Bounds from the relative motion of a pair: 5 electrons (4 up, 1 down) in a 3D trap at coupling 1.2

In the 3D continuum and in oscillator units, 5 electrons (4 up, 1 down) have H = Σ (pᵢ² + rᵢ²)/2 + Σ 1.2/rᵢⱼ, with ten pairs. Bound the lowest energy E.

Final and intermediate bounds are rounded outwards (lower ones down, upper ones up), with their coefficients rounded in the safe direction. Gaps come from the printed bounds.

1. Hall and Post's identity. Σ pᵢ² = ((Σ pᵢ)² + Σ (pᵢ − pⱼ)²)/5, and the same holds for positions. So H is the centre of mass, at 3/2, plus 2/5 of a sum over pairs of h = −∇² + r²/4 + 3/r. Total spin at least 3/2 makes at least 3·5·3/8 + 15/8 = 15/2 of the 10 pairs triplets on average, and those are odd in r. Odd levels lie higher, so that least number is the worst case.

2. The pair. If φu > 0 and Q = r(h − ε)(φu)/φ ≥ 0, then h ≥ ε at that angular momentum, by Barta's inequality. The polynomial u is the series solution of Q = 0, cut off and rounded down.
Even pairs are lowest at ℓ = 0.
ε = 3.29, φ = exp(−0.205r²): Q = −ru″ − (2 − 0.82r²)u′ + (3 − 2.06r + 0.0819r³)u.
Then u = 1 + 1.5r gives Q ≥ 2.44r − 1.86r² + 0.0819r³ + 0.122r⁴ ≥ r(r − 2.042)²(0.58014 + 0.122r), term by term.
Odd pairs are lowest at ℓ = 1.
ε = 3.92, φ = r·exp(−0.235r²): Q = −ru″ − (4 − 0.94r²)u′ + (3 − 1.57r + 0.0291r³)u.
Then u = 1 + 0.75r gives Q ≥ 0.68r − 0.473r² + 0.0291r³ + 0.0218r⁴ ≥ r(r − 2.29)²(0.1289 + 0.0218r), term by term.
Hence E ≥ 3/2 + 3.29 + 3·3.92 = 16.55.

3. A trial state. Fill the unit oscillator's orbitals, labelled by Cartesian quanta: (0,0,0) (1,0,0) (0,1,0) (0,0,1) for spin up; (0,0,0) for spin down. The pair distribution follows from the form factors ⟨a|e^(ik·r)|b⟩, quoted without e^(−x/2), where x = k²/2. Each mode contributes the Laguerre polynomial Lₙ(y) on the diagonal, and the squared modulus (m!/n!)y^(n−m)[Lₘ^(n−m)(y)]² between m < n quanta, with y half the square of that component of k. The squared form factors between different orbitals average to x/3 for (0,0,0)(1,0,0), (0,0,0)(0,1,0), (0,0,0)(0,0,1); x²/15 for (1,0,0)(0,1,0), (1,0,0)(0,0,1), (0,1,0)(0,0,1).
Averaged over directions, the square of the diagonal form factors' sum is 25 − 10x + x².
Exchange removes the sum of all squared moduli, 4 + x² (spin up) and 1 (spin down).
Halving the rest, Σ⟨e^(ik·rᵢⱼ)⟩ = (10 − 5x)e^(−x). By Fourier transformation, xʲe^(−x) adds to ⟨rˢ⟩ the Gaussian's value times (−s/2)(1 − s/2)…(j − 1 − s/2).
In Σ⟨1/rᵢⱼ⟩ the powers of x count as 1, 1/2 times √(2/π), which gives (10 − 5/2)·√(2/π) ≤ 5.9842.
No particle can lose a quantum, so the centre of mass is in its ground state, and the relative motion has the oscillator energy 3 + 6 = 9, half of it kinetic.

4. The upper bound. Stretching only the relative coordinates by t gives ⟨H⟩ ≤ 3/2 + 9/(2t²) + 9t²/2 + 7.1811/t. At t = 1.18, E ≤ 17.084.

Result: 16.55 ≤ E ≤ 17.084. The gap is 8.1% of the trial energy's rise above the free level, 17.084 − 21/2 = 6.584. The pair's numerical solution, which guided each ε, would raise 16.55 to 16.793 (uncertified).

Second case. 5 electrons (4 up, 1 down) have H = Σ (pᵢ² + rᵢ²)/2 + Σ 2/rᵢⱼ, with ten pairs.

1. Hall and Post's identity. Σ pᵢ² = ((Σ pᵢ)² + Σ (pᵢ − pⱼ)²)/5, and the same holds for positions. So H is the centre of mass, at 3/2, plus 2/5 of a sum over pairs of h = −∇² + r²/4 + 5/r. Total spin at least 3/2 makes at least 3·5·3/8 + 15/8 = 15/2 of the 10 pairs triplets on average, and those are odd in r.

2. The pair.
Even pairs are lowest at ℓ = 0.
ε = 4.13, φ = exp(−0.16r²): Q = −ru″ − (2 − 0.64r²)u′ + (5 − 3.17r + 0.1476r³)u.
Then u = 1 + 2.5r gives Q ≥ 9.33r − 6.33r² + 0.147r³ + 0.369r⁴ ≥ r(r − 2.263)²(1.8170 + 0.369r), term by term.
ε = 4.34, φ = exp(−0.23r²): Q = −ru″ − (2 − 0.92r²)u′ + (5 − 2.96r + 0.0384r³)u.
Then u = 1 + 2.5r + 1.59r² gives Q ≥ 2.85r² − 1.743r³ + 0.096r⁴ + 0.06105r⁵ ≥ r²(r − 2.61)²(0.4146 + 0.06105r), term by term.
Odd pairs are lowest at ℓ = 1.
ε = 4.70, φ = r·exp(−0.21r²): Q = −ru″ − (4 − 0.84r²)u′ + (5 − 2.6r + 0.0736r³)u.
Then u = 1 + 1.25r gives Q ≥ 3.65r − 2.2r² + 0.0736r³ + 0.092r⁴ ≥ r(r − 2.57)²(0.5464 + 0.092r), term by term.
ε = 4.807, φ = r·exp(−0.245r²): Q = −ru″ − (4 − 0.98r²)u′ + (5 − 2.357r + 0.0099r³)u.
Then u = 1 + 1.25r + 0.3893r² gives Q ≥ 0.22525r² − 0.14466r³ + 0.012375r⁴ + 0.0038540r⁵ ≥ r²(r − 2.626)²(0.032616 + 0.0038540r), term by term.
The first polynomials give E ≥ 3/2 + 4.13 + 3·4.70 = 19.73, and the last E ≥ 3/2 + 4.34 + 3·4.807 = 20.261.

3. A trial state. As in the last case.

4. The upper bound. Stretching only the relative coordinates by t gives ⟨H⟩ ≤ 3/2 + 9/(2t²) + 9t²/2 + 11.969/t. At t = 1.28, E ≤ 20.971.

Result: 20.261 ≤ E ≤ 20.971. Relative to the trial energy's rise above the free level, 20.971 − 21/2 = 10.471, the gaps are 11.9% (first polynomial) and 6.8% (last polynomial). The pair's numerical solution would raise 20.261 to 20.341 (uncertified).

Third case. 5 electrons (4 up, 1 down) have H = Σ (pᵢ² + rᵢ²)/2 + Σ 2.8/rᵢⱼ, with ten pairs.

1. Hall and Post's identity. Σ pᵢ² = ((Σ pᵢ)² + Σ (pᵢ − pⱼ)²)/5, and the same holds for positions. So H is the centre of mass, at 3/2, plus 2/5 of a sum over pairs of h = −∇² + r²/4 + 7/r. Total spin at least 3/2 makes at least 3·5·3/8 + 15/8 = 15/2 of the 10 pairs triplets on average, and those are odd in r.

2. The pair.
Even pairs are lowest at ℓ = 0.
ε = 4.9, φ = exp(−0.14r²): Q = −ru″ − (2 − 0.56r²)u′ + (7 − 4.06r + 0.1716r³)u.
Then u = 1 + 3.5r gives Q ≥ 20.4r − 12.3r² + 0.171r³ + 0.600r⁴ ≥ r(r − 2.521)²(3.1962 + 0.600r), term by term.
ε = 5.14, φ = exp(−0.205r²): Q = −ru″ − (2 − 0.82r²)u′ + (7 − 3.91r + 0.0819r³)u.
Then u = 1 + 3.5r + 3.43r² gives Q ≥ 0.01r + 13.19r² − 7.705r³ + 0.2866r⁴ + 0.2809r⁵ ≥ r²(r − 2.703)²(1.8051 + 0.2809r), term by term.
ε = 5.239, φ = exp(−0.24r²): Q = −ru″ − (2 − 0.96r²)u′ + (7 − 3.799r + 0.0196r³)u.
Then u = 1 + 3.5r + 3.450r² + 1.184r³ gives Q ≥ 0.001r + 0.0055r² + 1.8250r³ − 1.0195r⁴ + 0.06762r⁵ + 0.023206r⁶ ≥ r³(r − 2.977)²(0.20578 + 0.023206r), term by term.
Odd pairs are lowest at ℓ = 1.
ε = 5.40, φ = r·exp(−0.185r²): Q = −ru″ − (4 − 0.74r²)u′ + (7 − 3.55r + 0.1131r³)u.
Then u = 1 + 1.7r gives Q ≥ 0.2 + 8.35r − 4.78r² + 0.113r³ + 0.192r⁴ ≥ r(r − 2.692)²(1.1467 + 0.192r), term by term.
ε = 5.55, φ = r·exp(−0.225r²): Q = −ru″ − (4 − 0.9r²)u′ + (7 − 3.3r + 0.0475r³)u.
Then u = 1 + 1.75r + 0.895r² gives Q ≥ 2.065r² − 1.295r³ + 0.08312r⁴ + 0.04251r⁵ ≥ r²(r − 2.601)²(0.30425 + 0.04251r), term by term.
The first polynomials give E ≥ 3/2 + 4.9 + 3·5.40 = 22.6, and the last E ≥ 3/2 + 5.239 + 3·5.55 ≥ 23.38.

3. A trial state. As in the last case.

4. The upper bound. Stretching only the relative coordinates by t gives ⟨H⟩ ≤ 3/2 + 9/(2t²) + 9t²/2 + 16.756/t. At t = 1.37, E ≤ 24.58.

Result: 23.38 ≤ E ≤ 24.58. Relative to the trial energy's rise above the free level, 24.58 − 21/2 = 14.08, the gaps are 14.1% (first polynomial) and 8.5% (last polynomial). The pair's numerical solution would raise 23.38 to 23.58 (uncertified).